Weighted clusters for a compass-type model on the J₁–J₂ face-centred cubic lattice, K = (1, 0.5, 0.2)

Spins 1/2 with Pauli matrices σ = (X, Y, Z) sit on the infinite J₁–J₂ face-centred cubic lattice. Its 3D cell has one site (A), and A(1,0,0) is A shifted by (1,0,0) cells. Each cell's nine bonds form three symmetry classes:
class 1, K₁ = 1: x-bonds A–A(1,0,0), A–A(0,0,1), A–A(1,0,1) (first neighbours, making sheets)
class 2, K₂ = 0.5: y-bonds A–A(0,1,0), A–A(1,−1,0), A–A(0,1,1) (first neighbours, making a connected net)
class 3, K₃ = 0.2: z-bonds A–A(1,1,1), A–A(1,−1,1), A–A(1,−1,−1) (second neighbours, making separate nets)
H = Σ K σᵞᵢσᵞⱼ counts each bond once. Here γ is the bond's own axis. Bound the ground-state energy per site, e.

Bounds are rounded outwards (lower ones down, upper ones up). Unless stated otherwise, gaps and percentages come from the printed numbers.

Let k₁, k₂, k₃ be the means of ⟨σᵞσᵞ⟩ over each class. Then e = 3k₁ + 1.5 k₂ + 0.6 k₃. A site's half of its bonds splits by axis into anticommuting sums, with norms (3, 1.5, 0.6) at A. Their squares add, so e ≥ −√(3² + 1.5² + 0.6²) ≥ −3.4074.

Any state bounds e from above. These repeat a unit along the given cell vectors, perhaps with commuting or disjoint gates on top, so that interval arithmetic can evaluate them on the infinite lattice.
optimized unit | repeated by | e ≤
two unentangled spins | (1,0,0) (1,−2,0) (0,0,1) | −1.5 + 10⁻⁶
two spins with 18 commuting gates exp(−iθSᶻSᶻ), one a bond, in local axes | (1,0,0) (1,−2,0) (0,0,1) | −1.6930
one 4-site cluster | (1,0,2) (1,0,0) (0,2,1) | −1.5425
one 4-site cluster joined by one 4-site gate | (1,0,2) (1,0,0) (0,2,1) | −1.6303

For Anderson's cluster bound, spread one cell's total couplings, 3 for k₁, 1.5 for k₂ and 0.6 for k₃, over the matching terms in a cluster, to make an operator W. Averaged over its symmetry copies, ⟨W⟩ = e in the ground state, so e ≥ λ for its lowest eigenvalue λ. The weights can be tuned, and other terms added with weights that cancel over equivalent places, since neither changes that average. These are six of 50 clusters tried with tuned weights, each the best trade-off of bound and simplicity in its size range, except V, picked as a weaker contrast:
I, a 5-site simplex: A, A(0,1,0), A(0,0,−1), A(−1,1,0), A(−1,0,−1)
II, a 6-site simplex with one of its 38 neighbours: A, A(0,1,0), A(0,0,−1), A(−1,1,0), A(−1,0,−1), A(−1,1,−1), A(−2,1,−1)
III, a 6-site simplex with three of its 38 neighbours: A, A(0,1,0), A(0,0,−1), A(−1,1,0), A(−1,0,−1), A(−1,1,−1), A(−2,1,−1), A(−1,0,0), A(−1,0,−2)
IV, a tetrahedron with seven of its 38 neighbours: A, A(0,1,0), A(−1,0,−1), A(−1,1,−1), A(−1,1,0), A(0,0,−1), A(−2,1,−1), A(−1,0,−2), A(−1,0,0), A(0,−1,−1), A(0,1,−1)
V, a tetrahedron with six of its 36 neighbours and one further site: A, A(1,0,0), A(0,1,0), A(0,0,−1), A(1,−1,0), A(0,−1,−1), A(1,−1,−1), A(1,−2,−1), A(1,0,1), A(1,0,−1), A(−1,0,−1)
VI, a 6-site simplex with eight of its 38 neighbours: A, A(0,1,0), A(0,0,−1), A(−1,1,0), A(−1,0,−1), A(−1,1,−1), A(0,−1,−1), A(−1,2,0), A(1,0,0), A(−1,0,0), A(0,1,1), A(0,1,−1), A(−1,0,−2), A(−2,1,−1)

The table has certified lower bounds on e, with the number of free weights in brackets. The gap is from a row's best bound to the best trial state's energy, relative to that energy's magnitude, 1.6930.
cluster | sites | bonds by class | equal weights | tuned weights | added pair terms | added four-site terms | gap | seconds
I | 5 | 4+4+2 | −2.2437 | −2.1780 (3) | −2.1334 (9) | −2.1334 (24) | 26% | <0.1
II | 7 | 8+7+3 | −2.0918 | −2.0246 (8) | −1.9540 (24) | −1.9139 (168) | 13% | 0.8
III | 9 | 12+9+5 | −2.0178 | −1.9315 (12) | −1.8856 (45) | not run | 11% | 1
IV | 11 | 14+13+8 | −2.0095 | −1.9044 (32) | −1.8700 (138) | not run | 10% | 41
V | 11 | 12+15+6 | −2.0357 | −1.9503 (6) | −1.8703 (21) | not run | 10% | 2
VI | 14 | 18+18+15 | −1.9496 | −1.8691 (5) | −1.8548 (15) | not run | 9.6% | 15
On VI, tuned weights close 31% of the gap from −1.9496 and added pair terms 5.6%.

Number the sites of VI from 1 to 14. Each row's terms share its weight evenly.
for | terms | equal weight | mean in a ground state of that W | tuned weight
k₁ | 1–3, 1–5, 2–4, 2–6, 3–5, 4–6 | 1 | −0.124 | 1.51
k₁ | 1–9, 1–10, 2–11, 2–12, 3–9, 3–13, 4–11, 4–14, 5–10, 5–13, 6–12, 6–14 | 2 | −0.286 | 1.49
k₂ | 1–2, 1–4, 2–3, 3–6, 4–5, 5–6 | 0.5 | −0.755 | 1.14
k₂ | 1–7, 2–8, 3–7, 4–8, 5–7, 6–8 | 0.5 | −0.828 | 0.02
k₂ | 1–11, 2–9, 3–12, 4–10, 5–14, 6–13 | 0.5 | −0.700 | 0.34
k₃ | 1–6, 2–5, 3–4 | 0.12 | −0.064 | 0.47
k₃ | 7–9, 7–10, 7–13, 8–11, 8–12, 8–14 | 0.24 | −0.168 | 0.04
k₃ | 9–11, 9–12, 10–11, 10–14, 12–13, 13–14 | 0.24 | −0.265 | 0.09
Equal weights let k₁ be −0.286 on 1–9 but −0.124 on the equivalent 1–3. Tuning gives these two terms the weights 0.12 and 0.25, and both means become −0.194 in a mixture of the tuned W's lowest states. With these rounded weights, interval Cholesky factorization proves W ≥ −1.8691, so e ≥ −1.8691.

That optimum still tells apart operators that the lattice makes equivalent. Added terms equalize the sets (a), (b) and (c) in turn, each the best of up to four tried, using five of the ten further free weights.
set | added terms | mean just before its turn | weight
(a) | Z₁Z₃, Z₂Z₄, Z₁Z₅, Z₃Z₅, Z₂Z₆, Z₄Z₆ | 0.241 | 0.248
(a) | Z₁Z₉, Z₂Z₁₁, Z₃Z₉, Z₄Z₁₁, Z₅Z₁₀, Z₆Z₁₂, Z₁Z₁₀, Z₂Z₁₂, Z₃Z₁₃, Z₅Z₁₃, Z₄Z₁₄, Z₆Z₁₄ | 0.206 | −0.248
(b) | Y₃Y₄, Y₂Y₅, Y₁Y₆ | −0.795 | 0.255
(b) | Y₇Y₉, Y₈Y₁₁, Y₈Y₁₂, Y₇Y₁₀, Y₇Y₁₃, Y₈Y₁₄ | −0.828 | −0.257
(b) | Y₁₀Y₁₁, Y₉Y₁₁, Y₉Y₁₂, Y₁₂Y₁₃, Y₁₀Y₁₄, Y₁₃Y₁₄ | −0.818 | 0.002
(c) | X₃X₄, X₂X₅, X₁X₆ | −0.195 | −0.068
(c) | X₇X₉, X₈X₁₁, X₈X₁₂, X₇X₁₀, X₇X₁₃, X₈X₁₄ | −0.095 | 0.092
(c) | X₁₀X₁₁, X₉X₁₁, X₉X₁₂, X₁₂X₁₃, X₁₀X₁₄, X₁₃X₁₄ | −0.139 | −0.024
The eight earlier weights are now 1.85, 1.15, 0.783, 0.282, 0.435, 0.488, 0.038, 0.074. With this rounding, W ≥ −1.8590, so e ≥ −1.8590, a gain of 0.0101. With unrounded weights, the three steps bring 38.6%, 19.8% and 41.6% of the gain. The table's −1.8548 comes from a separate certificate, with all 15 free weights tuned to seven decimals.

The best lower bound is the table's entry for VI with added pair terms, whose certificate isn't printed. So −1.8548 ≤ e ≤ −1.6930, which is 0.1930 to 0.3548 below the unentangled state's −1.5.
uncertified mean | optimum of cluster VI | best trial state | difference × coefficient in e
k₁ | −0.1852 | −0.1052 | 0.2400
k₂ | −0.7866 | −0.9062 | −0.1794
k₃ | −0.1985 | −0.0301 | 0.1010
The last column adds up to 0.1616, which differs from cluster VI's gap of 0.1618 owing to rounding.

Retuning cluster IV, without added terms, at other values of K₂ gives these bounds, beside its uncertified means:
K₂ | e ≥ | k₁ | k₂ | k₃
−0.1 | −1.3079 | −0.31 | 0.15 | −0.55
0.1 | −1.3079 | −0.31 | −0.15 | −0.55
0.3 | −1.5061 | −0.28 | −0.53 | −0.33
0.7 | −2.3987 | −0.17 | −0.87 | −0.13
0.9 | −2.9357 | −0.13 | −0.92 | −0.10
1.3 | −4.0652 | −0.10 | −0.96 | −0.07
Used as a trial state at another K₂, the original ground state has energy e + (3k₂)(K₂ − 0.5), which can't be below that row's bound. Since e ≤ −1.6930, K₂ = 1.3 gives k₂ ≥ (−4.0652 + 1.6930)/2.4 ≥ −0.989 and K₂ = 0.1 gives k₂ ≤ (−1.3079 + 1.6930)/(−1.2) ≤ −0.320.